Concavity in a coupling for the quantum Fredrickson–Andersen model on a star with four arms

The bonds ⟨ij⟩ are 1–2, 1–3, 1–4, 1–5. Each site is 0 or 1 (excited, at energy δ), and at least one is excited. A site flips with amplitude −g times its number of excited neighbours. Bound the lowest eigenvalue E(δ) over the whole range given, and at its midpoint the ground-state mean O of dH/dδ, which is the number of excited sites.
  (a) g = 1; −6 ≤ δ ≤ −2
  (b) g = 2; −1 ≤ δ ≤ 3
  (c) g = 2; 0 ≤ δ ≤ 2

Bounds are rounded outwards (lower ones down, upper ones up). Percentages come from the rounded numbers as printed.

(a) No off-diagonal element is positive, so by Perron–Frobenius some ground state is nonnegative and has every symmetry. Up to the site permutations (2 3 4 5) and (2 3), the amplitudes (with their weights) are ψ₁ on 10000 (1), ψ₂ on 01000 (4), ψ₃ on 11000 (4), ψ₄ on 01100 (6), ψ₅ on 11100 (6), ψ₆ on 01110 (4), ψ₇ on 11110 (4), ψ₈ on 01111 (1), ψ₉ on 11111 (1). The weight w counts the configurations that share an amplitude. H is symmetric for the squared norm Σ wψ², and ⟨H⟩ = Σ wψ(Hψ)/Σ wψ². On the amplitudes, H acts as
  (Hψ)₁ = δψ₁ − 4ψ₃
  (Hψ)₂ = δψ₂ − ψ₃
  (Hψ)₃ = −ψ₁ − ψ₂ + 2δψ₃ − 3ψ₅
  (Hψ)₄ = 2δψ₄ − 2ψ₅
  (Hψ)₅ = −2ψ₃ − 2ψ₄ + 3δψ₅ − 2ψ₇
  (Hψ)₆ = 3δψ₆ − 3ψ₇
  (Hψ)₇ = −3ψ₅ − 3ψ₆ + 4δψ₇ − ψ₉
  (Hψ)₈ = 4δψ₈ − 4ψ₉
  (Hψ)₉ = −4ψ₇ − 4ψ₈ + 5δψ₉

For any positive ψ, the lowest level is a weighted average of the entry-by-entry ratios Hψ/ψ, as the overlap of ψ with that nonnegative ground state shows. So the least ratio is a lower bound (Barta). Barta's bound at the two ends:
  at δ = −6, ψ = (1, 1, 1, 1, 2, 2, 8, 26, 55) gives Hψ = (−10, −7, −20, −16, −56, −60, −259, −844, −1786) and E ≥ −1786/55 ≥ −32.48
  at δ = −2, ψ = (1, 1, 2, 2, 5, 6, 15, 37, 54) gives Hψ = (−10, −4, −25, −18, −68, −81, −207, −512, −748) and E ≥ −374/27 ≥ −13.86
A minimum of linear functions is concave, so in between E lies above the chord through these bounds: E ≥ −4.55 + 4.655δ.

The trial state (0, 0, 0, 0, 1, 1, 3, 9, 15) gives
  E ≤ [−36 − 36 − 252 − 540 − 720 + (18 + 12 + 144 + 324 + 1125)δ]/(6 + 4 + 36 + 81 + 225) = (−1584 + 1623δ)/352,
so −23.170 ≤ E(−4) ≤ −22.94. The midpoint's ground state is a trial state at both ends, so E(midpoint ± s) ≤ E(midpoint) ± sO. Thus (−13.86 + 22.94)/2 ≤ O ≤ (−22.94 + 32.48)/2, or 4.540 ≤ O ≤ 4.770. Numerically (uncertified) E(−4) ≈ −23.000 and O ≈ 4.668, so the range is 4.9% of |O|.

(b) Now
  (Hψ)₁ = δψ₁ − 8ψ₃
  (Hψ)₂ = δψ₂ − 2ψ₃
  (Hψ)₃ = −2ψ₁ − 2ψ₂ + 2δψ₃ − 6ψ₅
  (Hψ)₄ = 2δψ₄ − 4ψ₅
  (Hψ)₅ = −4ψ₃ − 4ψ₄ + 3δψ₅ − 4ψ₇
  (Hψ)₆ = 3δψ₆ − 6ψ₇
  (Hψ)₇ = −6ψ₅ − 6ψ₆ + 4δψ₇ − 2ψ₉
  (Hψ)₈ = 4δψ₈ − 8ψ₉
  (Hψ)₉ = −8ψ₇ − 8ψ₈ + 5δψ₉

Barta's bound at the two ends:
  at δ = −1, ψ = (4, 1, 6, 4, 11, 12, 22, 36, 48) gives Hψ = (−52, −13, −88, −52, −161, −168, −322, −528, −704) and E ≥ −44/3 ≥ −14.67
  at δ = 3, ψ = (24, 6, 15, 5, 10, 4, 7, 3, 5) gives Hψ = (−48, −12, −30, −10, −18, −6, −10, −4, −5) and E ≥ −2
The chord gives E ≥ −11.5025 + 3.1675δ.

The trial state (9, 2, 9, 4, 10, 7, 12, 11, 15) gives
  E ≤ [−648 − 144 − 2952 − 960 − 6000 − 2016 − 6336 − 1320 − 2760 + (81 + 16 + 648 + 192 + 1800 + 588 + 2304 + 484 + 1125)δ]/(81 + 16 + 324 + 96 + 600 + 196 + 576 + 121 + 225) = (−23136 + 7238δ)/2235,
so −8.335 ≤ E(1) ≤ −7.11. The ends then give (−2 + 7.11)/2 ≤ O ≤ (−7.11 + 14.67)/2, or 2.555 ≤ O ≤ 3.780. Numerically E(1) ≈ −7.118 and O ≈ 3.219, so the range is 38% of |O|.

(c) Now
  (Hψ)₁ = δψ₁ − 8ψ₃
  (Hψ)₂ = δψ₂ − 2ψ₃
  (Hψ)₃ = −2ψ₁ − 2ψ₂ + 2δψ₃ − 6ψ₅
  (Hψ)₄ = 2δψ₄ − 4ψ₅
  (Hψ)₅ = −4ψ₃ − 4ψ₄ + 3δψ₅ − 4ψ₇
  (Hψ)₆ = 3δψ₆ − 6ψ₇
  (Hψ)₇ = −6ψ₅ − 6ψ₆ + 4δψ₇ − 2ψ₉
  (Hψ)₈ = 4δψ₈ − 8ψ₉
  (Hψ)₉ = −8ψ₇ − 8ψ₈ + 5δψ₉

Barta's bound at the two ends:
  at δ = 0, ψ = (10, 3, 13, 7, 18, 16, 28, 36, 48) gives Hψ = (−104, −26, −134, −72, −192, −168, −300, −384, −512) and E ≥ −75/7 ≥ −10.72
  at δ = 2, ψ = (60, 15, 47, 19, 39, 20, 34, 21, 31) gives Hψ = (−256, −64, −196, −80, −166, −84, −144, −80, −130) and E ≥ −64/15 ≥ −4.27
The chord gives E ≥ −10.72 + 3.225δ.

The trial state (9, 2, 9, 4, 10, 7, 12, 11, 15) gives
  E ≤ [−648 − 144 − 2952 − 960 − 6000 − 2016 − 6336 − 1320 − 2760 + (81 + 16 + 648 + 192 + 1800 + 588 + 2304 + 484 + 1125)δ]/(81 + 16 + 324 + 96 + 600 + 196 + 576 + 121 + 225) = (−23136 + 7238δ)/2235,
so −7.495 ≤ E(1) ≤ −7.11. The ends then give (−4.27 + 7.11) ≤ O ≤ (−7.11 + 10.72), or 2.840 ≤ O ≤ 3.610. Numerically E(1) ≈ −7.118 and O ≈ 3.219, so the range is 24% of |O|.